Ising model on the triangular lattice, with J₁, J₃ and Y

The infinite triangular lattice consists of the integer points (x, y), with metric R² = x² + xy + y². Each site has a spin σ = ±1, and H = Σ J σᵢσⱼ + Σ Y σᵢσⱼσₖσₗ, counting each pair once, with couplings labelled by symmetry class. Y acts on every image of the 4-site cluster (0,0), (2,0), (0,1), (1,1) (6 per site).

class | R² | example | pairs per site
1 | 1 | (0,0) to (1,0) | 3
3 | 4 | (0,0) to (2,0) | 3

Bound the ground-state energy per site, E₀, for (J₁, J₃, Y) = (3, 2, 2), (−5, 1, 1), (−8, 7, −2), (2, −1, 1) and (3, −1, −1).

With spatial averages C = ⟨σᵢσⱼ⟩ and U = ⟨σᵢσⱼσₖσₗ⟩, the energy per site is E = 3J₁C₁ + 3J₃C₃ + 6YU. An inequality that holds in every state of a small cluster can be averaged over all the cluster's symmetry images. That makes it a linear constraint on these moments in any configuration, periodic or not. Below, a, b, c, … are the values on a cluster's sites, in order, and brackets give the classes of their pairs. Each step adds a constraint that the last optimum violates, and minimizes E again. The steps were picked from a wider search, with the final certificate known.

For (3, 2, 2), E = 9C₁ + 6C₃ + 12U. Term by term, E ≥ −27 at the moments (C₁, C₃, U) = (−1, −1, −1).
On the equilateral triangle a (0,0), b (1,0), c (0,1) [all pairs in class 1], ⟨(a+b+c)²⟩ = 3 + 6C₁ ≥ 1, as the sum is odd, so L₁ = 1 + 3C₁ ≥ 0. It was −2 at the last optimum; now linear programming gives E ≥ −21 at (−1/3, −1, −1).
On the equilateral triangle a (0,0), b (2,0), c (0,2) [all pairs in class 3], (a+b+c)² ≥ 1 gives L₂ = 1 + 3C₃ ≥ 0. It was −2; now E ≥ −17 at (−1/3, −1/3, −1).
On a (0,0), b (2,0), c (0,1), d (1,1), add these lines, whose means follow the arrows:
  cd → C₁
  ab → C₃
  abcd → U
Over 2⁴ states the least sum is −1, so L₃ = 1 + C₁ + C₃ + U ≥ 0. It was −2/3; now E ≥ −13 at (−1/3, 1/3, −1).
On the sites of L₃, add:
  ac + bd → 2C₁
  abcd → U
Over 2⁴ states the least sum is −1, so L₄ = 1 + 2C₁ + U ≥ 0. It was −2/3; now E ≥ −12 at (0, 0, −1).
On a (1,−1), b (0,0), c (2,0), d (0,1), e (1,1), add:
  ab + ce → 2C₁
  −(ae + bc) → −2C₃
  4ac − (ad + cd) − 2be → 0, in a further class 2, with R² = 3
  5(abde + bcde) → 10U
Over 2⁵ states the least sum is −6, so L₅ = 3 + C₁ − C₃ + 5U ≥ 0. It was −2; now E ≥ −51/5 at (−1/5, −1/5, −3/5).
On a (0,0), b (1,0), c (2,0), d (0,1), e (1,1), f (0,2), add:
  abef + acde + bcdf → 3U
Over 2⁶ states the least sum is −1, so L₆ = 1 + 3U ≥ 0. It was −4/5; now E ≥ −9 at (−1/3, −1/3, −1/3).
The certificate is E + 9 = 3L₁ + 2L₂ + 4L₆, in which no term is negative. From above, a search of periodic cells suggests σ = −1 only where x − y ≡ 0, 1 mod 4 (4-site cell). Per cell 8 of 12 and 8 of 12 pairs are antiparallel, which matches the optimum, so E₀ = −9.
Relative to the ordering energy (a uniformly random configuration’s energy minus this one’s), 9, the gap went 200%, 133%, 89%, 44%, 33%, 13%, 0, and dropping one constraint reopens it to 13% (L₆). Dropping just L₁ or L₂ costs nothing. For general couplings the multipliers are J₁ on L₁, J₃ on L₂ and 2Y on L₆. Varying J₃ alone, the proof holds for J₃ ≥ 0. Below 0 the structure is beaten by σ = −1 only where y ≡ 0 mod 2 (2-site cell), with moments (−1/3, 1, −1/3).

For (−5, 1, 1), E = −15C₁ + 3C₃ + 6U. With L₁ to L₆, E ≥ −18 at (1, −1/3, −1/3).
On (0,0), (1,0), (2,0) [ab, bc in class 1; ac in 3], (a−b+c)² ≥ 1 gives L₇ = 1 − 2C₁ + C₃ ≥ 0. It was −4/3; now E ≥ −14 at (1, 1, −1/3).
On the sites of L₃, add:
  −(ac + bd) → −2C₁
  abcd → U
Over 2⁴ states the least sum is −1, so L₈ = 1 − 2C₁ + U ≥ 0. It was −4/3; now E ≥ −8 at (1/3, −1/3, −1/3).
The certificate is E + 8 = (1/2)L₆ + 3L₇ + (9/2)L₈. Take σ = −1 only where x − y ≡ 0, 1, 2, 3 mod 8 (8-site cell). Per cell 8 of 24 and 16 of 24 pairs are antiparallel, which matches the optimum, so E₀ = −8.
Relative to the ordering energy, 8, the gap went 125%, 75%, 0, and dropping one constraint reopens it to 25% (L₇) or 75% (L₈). Dropping just L₆ costs nothing. As C₁ = 1/3 + (1/6)L₆ − (1/2)L₈, any configuration within ε of E₀ has 1/3 − (1/9)ε ≤ C₁ ≤ 1/3 + (1/3)ε.

For (−8, 7, −2), E = −24C₁ + 21C₃ − 12U. With L₁ to L₈, E ≥ −27 at (1/3, −1/3, 1).
On the sites of L₃, add:
  −cd → −C₁
  ab → C₃
  −abcd → −U
Over 2⁴ states the least sum is −1, so L₉ = 1 − C₁ + C₃ − U ≥ 0. It was −2/3; now E ≥ −19 at (1/3, −1/3, 1/3).
The certificate is E + 19 = L₂ + 6L₇ + 12L₉. Take σ = −1 only where y ≡ 0, 1 mod 4 (4-site cell). Per cell 4 of 12 and 8 of 12 pairs are antiparallel, which matches the optimum, so E₀ = −19.
Relative to the ordering energy, 19, the gap went 42%, 0, and dropping one constraint reopens it to 11% (L₂), 14% (L₇) or 42% (L₉). The simpler choice of σ = +1 everywhere has moments (1, 1, 1), so the certificate's nonzero term is L₂ = 4, and it lies 4 above the lower bound.

For (2, −1, 1), E = 6C₁ − 3C₃ + 6U. With L₁ to L₉, E ≥ −7 at (−1/3, 1, −1/3).
The certificate is E + 7 = 2L₁ + 2L₆ + 3(1 − C₃). Take σ = −1 only where y ≡ 0 mod 2 (2-site cell). Per cell 4 of 6 and 0 of 6 pairs are antiparallel, which matches the optimum, so E₀ = −7.
For general couplings the multipliers are J₁ on L₁, 2Y on L₆ and −3J₃ on (1 − C₃). Varying Y alone, the proof holds for Y ≥ 0.

For (3, −1, −1), E = 9C₁ − 3C₃ − 6U. With L₁ to L₉, E ≥ −12 at (−1/3, 1, 1).
On the sites of L₃, add:
  cd → C₁
  −ab → −C₃
  −abcd → −U
Over 2⁴ states the least sum is −1, so L₁₀ = 1 + C₁ − C₃ − U ≥ 0. It was −4/3; now E ≥ −8 at (−1/3, −1/3, 1).
The certificate is E + 8 = 2L₁ + 3L₁₀ + 3(1 − U). Take σ = −1 only where x − y ≡ 0 mod 3 (3-site √3×√3 cell). Per cell 6 of 9 and 6 of 9 pairs are antiparallel, which matches the optimum, so E₀ = −8.
Relative to the ordering energy, 8, the gap went 50%, 0, and dropping one constraint reopens it to 17% (L₁) or 50% (L₁₀). The simpler choice of σ = −1 only where y ≡ 0 mod 2 (2-site cell) has moments (−1/3, 1, −1/3), so the certificate's nonzero term is 1 − U = 4/3, and it lies 3·(4/3) = 4 above the lower bound.

The searches whose results were kept took 0.7 s.